Stability against breakup of a biexciton with hole mass 1 and electron mass 1 in a plane

Four point charges move in a continuous plane, with H = Σ pᵢ²/2mᵢ + Σᵢ<ⱼ qᵢqⱼ/rᵢⱼ and ħ = 1. Particles 1 to 4 have charges +1, +1, −1, −1 and masses 1, 1, 1, 1. E is the bottom of the spectrum, at zero total momentum, with identical particles symmetric in space. Labels such as 13 name groups of particles. Is there a bound state, and by how much?

All bounds are rounded outwards (lower ones down, upper ones up), with T and the required −V rounded up. Percentages come from the printed numbers and, except the first trial function's, are rounded down.

By the HVZ theorem the continuum starts at the lowest breakup into two fragments. A trial energy proves binding only against lower bounds on those. A fragment with no attraction counts as 0, and a pair with attraction −g/r and ν = 1/mᵢ + 1/mⱼ has −2g²/ν. Triples are bounded below by a verified local energy (Barta) or by their pairs. Upper bounds come from Gaussians or from their own breakups. Rounded outwards:
13, 14, 23, 24: g = 1, ν = 2, energy −1
123, 124, 134, 234: [−1.12963, −1.12158], at least 12% below its pair 13

The breakups, up to symmetry, are:
fragments | their charges | energy
13 + 24 | 0, 0 | −2
123 + 4 | +1, −1 | [−1.12963, −1.12158]
12 + 34 | +2, −2 | 0
The lowest is 13 + 24.

A first trial function is exp(−Σ aᵢⱼrᵢⱼ²), with a₁₃ = a₁₄ = a₂₃ = a₂₄ = 0.17 and the rest zero. Its kinetic energy is Σaν ≈ (4 × 0.17 × 2) ≈ 1.360. Each ⟨1/r⟩ is √(2π/Ω), where Ω is the pair's resistance in a network of conductances aᵢⱼ: Ω₁₂ = Ω₃₄ = 5.882, Ω₁₃ = Ω₁₄ = Ω₂₃ = Ω₂₄ = 4.412. The potential energy is 2 × 1.034 − 4 × 1.193 ≈ −2.704. The total, about −1.344, is 33% short of −2.00000.

Sums of such Gaussians, symmetrized and with every aᵢⱼ locally optimized as a random search adds terms, under a growing cap on their widths, give in ball arithmetic the upper bounds U. Margins are relative, and rounded down.
Gaussians | U | margin below −2.00000 | seconds
1 | −1.813 | −9.35% | 0.03
3 | −2.088 | 4.40% | 0.1
8 | −2.177 | 8.85% | 0.4
20 | −2.19098 | 9.54% | 1.4
60 | −2.19282 | 9.64% | 4.2
200 | −2.19289 | 9.64% | 13

U first passes −2.00000 with three Gaussians. The system is bound, by at least 0.192. A separate splitting of H into triples gives E ≥ −2.5643, so the binding energy is at most 0.565.

In the last trial state (⟨1/r⟩ is rounded so as to raise the energy, and ⟨r⟩ is uncertified):
pairs | qᵢqⱼ | ⟨1/r⟩ | ⟨r⟩ | ⟨r⟩ of the pair alone
12, 34 | +1 | 0.85850 | 1.81 | –
13, 14, 23, 24 | −1 | 1.5256 | 1.38 | 1.00
Its potential energy is thus V ≤ −4.3854, and its kinetic energy is found to be T ≤ 0.54823/m₁ + 0.54823/m₂ + 0.54823/m₃ + 0.54823/m₄. For other masses the same state, best dilated, gives E ≤ −V²/(4T). That proves binding if it's below each breakup whose fragments don't have opposite charges, since a 1/r tail binds any that do. For example:
change | T | E ≤ | those breakups ≥ | verdict
m₁ × 0.5 | 2.7412 | −1.7539 | −1.6667 (13 + 24) | bound
m₁ × 0.9 | 2.2539 | −2.1331 | −1.9474 (13 + 24) | bound
m₁ × 1.1 | 2.1431 | −2.2434 | −2.0477 (13 + 24) | bound
m₁ × 2 | 1.9189 | −2.5055 | −2.3334 (13 + 24) | bound
m₁ and m₂ × 0.5 | 3.2894 | −1.4616 | −1.3334 (13 + 24) | bound
m₁ and m₂ × 0.9 | 2.3148 | −2.0770 | −1.8948 (13 + 24) | bound
m₁ and m₂ × 1.1 | 2.0933 | −2.2968 | −2.0953 (13 + 24) | bound
m₁ and m₂ × 2 | 1.6447 | −2.9232 | −2.6667 (13 + 24) | bound
At the original masses it's enough that −V ≥ 4.1886 > √(4 × 2.1930 × 2.00000). The repulsions add up to at most 1.717 and can only raise thresholds, so they could all be 11% stronger.